A sum of squares for three coupled anharmonic coordinates

(a) A particle in three dimensions has H = −∇² + V with V = x²y²/2 + x²z² + y⁴/2 + z⁴ + x² + y²/4 (ħ²/2m = 1). E₀ is its lowest energy. Enclose E₀ between a sum of squares and a Gaussian.
(b) As in (a), with V = x²y²/2 + x²z² + 9y⁴ + z⁴ + x² + y²/4.

Bounds are rounded outwards (lower ones down, upper ones up). Gaps and percentages come from the rounded numbers as printed.

(a) For any real vector field W, H = ΣAᵢ†Aᵢ + U with Aᵢ = ∂ᵢ + Wᵢ and U = V + div W − |W|². So E₀ ≥ min U.

W = (x, y, z) has div W = 3 and |W|² = x² + y² + z², so
  U = x²y²/2 + x²z² + y⁴/2 + z⁴ − 3y²/4 − z² + 3
    = (1/2)(y² − 3/4)² + (z² − 1/2)² + x²y²/2 + x²z² + 79/32
and E₀ ≥ 79/32 > 2.468.

Upper bound. Let ψ² be Gaussian with variances (α, β, δ) and mean 0, so that its kinetic energy is 1/(4α) + 1/(4β) + 1/(4δ). Here ⟨V⟩ = αβ/2 + αδ + 3β²/2 + 3δ² + α + β/4. With α = 3/8, β = 3/8 and δ = 3/8, E₀ ≤ (2/3 + 2/3 + 2/3) + (9/128 + 9/64 + 27/128 + 27/64 + 3/8 + 3/32) = 53/16 < 3.313.

So 2.468 ≤ E₀ ≤ 3.313, a gap of 26% of the zero-point energy. Numerically (uncertified) E₀ ≈ 3.2521. On the same scale the lower bound misses it by 24%, and the upper by 1.9%.

(b) W = (x, y, z) has div W = 3 and |W|² = x² + y² + z², so
  U = x²y²/2 + x²z² + 9y⁴ + z⁴ − 3y²/4 − z² + 3
    = 9(y² − 1/24)² + (z² − 1/2)² + x²y²/2 + x²z² + 175/64
and E₀ ≥ 175/64 > 2.73.

W = (x, 2y, z) has div W = 4 and |W|² = x² + 4y² + z², so
  U = x²y²/2 + x²z² + 9y⁴ + z⁴ − 15y²/4 − z² + 4
    = 9(y² − 5/24)² + (z² − 1/2)² + x²y²/2 + x²z² + 215/64
and E₀ ≥ 215/64 > 3.35.

Upper bound. Here ⟨V⟩ = αβ/2 + αδ + 27β² + 3δ² + α + β/4. With α = 1/3, β = 1/6 and δ = 1/3, E₀ ≤ (3/4 + 3/2 + 3/4) + (1/36 + 1/9 + 3/4 + 1/3 + 1/3 + 1/24) = 331/72 < 4.60.

So 3.35 ≤ E₀ ≤ 4.60, a gap of 28% of the zero-point energy. Numerically (uncertified) E₀ ≈ 4.501. On the same scale the lower bounds 2.73 and 3.35 miss it by 39% and 26%, and the upper by 2.2%.